Ground-state energy of soft matter in 6 dimensions with the flat-topped repulsion exp(−r³)

Identical classical particles lie in 6 dimensions at mean density 1, with the pair energy v(r) = exp(−r³). They may coincide. Bound e₀, the infimum of the energy per particle e over all periodic configurations, with any cell and any number of particles in it.

Bounds are rounded outwards (lower ones down, upper ones up). Unless stated otherwise, gaps come from the printed bounds, and shares of the gap are rounded so that they add up.

Poisson summation gives, for any smooth and rapidly falling radial h,
e = [ĥ(0) − h(0)]/2 + ½ Σ n (v − h)(r) + ½ Σ m ĥ(k),
where n is the mean number of partners at distance r, m ≥ 0 is the Bragg intensity at |k| > 0 (1 for each reciprocal vector of a lattice), and transforms use exp(−2πik·x). The first term is Cohn and Kumar's bound if h ≤ v and ĥ ≥ 0. Numerically v̂(0) = 10.335, and v̂ dips to −0.035 at k = 1.03, so h = v isn't allowed. The E₆* crystal has its first Bragg shell at 1.290, and putting that at the dip would take (1.290/1.03)⁶ = 3.9 particles per site.

The best trial crystal from a wider scan, and four of its rivals, with each pair on a site costing v(0) = 1. Both v and e use the unrounded r, and e covers all shells, with the tail bounded.
crystal | per site | first three r (n) on other sites | v(r) | e, at most
E₆ | 4 | 1.626 (288), 2.299 (1080), 2.816 (2880) | 0.0136, 5.25×10⁻⁶, 2.0×10⁻¹⁰ | 3.461
E₆* | 4 | 1.594 (216), 1.953 (288), 2.521 (1728) | 0.0174, 0.000584, 1.10×10⁻⁷ | 3.462
E₆ | 5 | 1.688 (360), 2.387 (1350), 2.923 (3600) | 0.00818, 1.25×10⁻⁶, 1.4×10⁻¹¹ | 3.474
E₆* | 5 | 1.655 (270), 2.027 (360), 2.616 (2160) | 0.0108, 0.000243, 1.7×10⁻⁸ | 3.498
D₆⁺ | 4 | 1.543 (128), 1.782 (240), 2.357 (768) | 0.0254, 0.00349, 2.05×10⁻⁶ | 3.544
Thick alternating slabs of two crystals do better: E₆ with 5 per site (volume 0.95 per particle, e ≤ 3.665) and E₆ with 4 per site (volume 1.01 per particle, e ≤ 3.419). The lever rule gives them 1/6 and 5/6 of the particles, so e₀ ≤ 3.460.

A certificate of degree 3. With x = 0.6πr² and y = πk²/0.6, the transform takes x, x², x³ times e⁻ˣ to 3 − y, 12 − 8y + y², 60 − 60y + 15y² − y³ times 0.6^(−3) e⁻ʸ. So
h = (0.998 + 0.16x + 0.109x² − 0.0211x³) e⁻ˣ has
ĥ = 0.6^(−3) (1.52 + 0.234y − 0.2075y² + 0.0211y³) e⁻ʸ.
Interval arithmetic proves h ≤ v and ĥ ≥ 0. It's nearly tight at r = 0 (v = 1.000, h = 0.9980), r = 1.72 (v = 0.006168, h = 0.006136) and k = 1.07 (ĥ = 0.00013). With ĥ(0) = 7.0370 it gives e₀ ≥ 3.01.

Higher degrees, verified in the same way, with the best of five widths. Gaps are relative to the correlation energy, 1.708, by which the upper bound undercuts the 5.168 of uncorrelated particles. The shells (uncertified) are the first with a weight over 0.001 in the relaxed optimum, the cheapest n, m ≥ 0 that obey Poisson's formula to that degree. No configuration need have them.
degree | x/πr² | r (n) | k (m) | lower bound | gap | seconds (for that width)
3 | 0.6 | 0 (3.2), 1.722 (474) | 1.067 (113) | 3.037 | 25% | 0.04
7 | 0.6 | 0 (3.38), 1.69 (390), 2.56 (2948) | 1.033 (89), 1.564 (673) | 3.254 | 12% | 0.06
15 | 0.6 | 0 (3.4), 1.684 (376), 2.491 (2111) | 1.027 (85.5), 1.52 (480) | 3.287 | 10% | 0.1
27 | 0.6 | 0 (3.4), 1.684 (376), 2.487 (2059) | 1.027 (85.3), 1.517 (467) | 3.289 | 10% | 0.1
Degree 41 gave no better verified bound. So 3.289 ≤ e₀ ≤ 3.460.

The gap, from unrounded values, shell by shell in the best trial state (within a slab, m is multiplied by its density):
crystal, per site | shell | n or m | share of gap
E₆, 5 | r = 0 | 4 | under 0.1%
E₆, 5 | r = 1.673 | 360 | 0.1%
E₆, 5 | k = 0.976 | 56.8 | 5.6%
E₆, 5 | k = 1.195 | 75.8 | 9.0%
E₆, 4 | r = 0 | 3 | under 0.1%
E₆, 4 | r = 1.629 | 288 | 13.2%
E₆, 4 | k = 1.003 | 53.5 | 4.9%
E₆, 4 | k = 1.228 | 71.3 | 38.9%
The density difference between the slabs, which is intensity near k = 0, supplies 1.2%. Farther shells supply 27.1%.

The last h also proves e₀ ≥ 3.789ρ − 0.5 at every density ρ. If no two particles are closer than r₀, h ≤ v is only needed beyond it, and degree 41 gives e ≥ 3.313 for r₀ = 0.1, e ≥ 3.378 for r₀ = 0.2 and e ≥ 3.479 for r₀ = 0.3. So no configuration that keeps all particles 0.3 apart can reach e₀.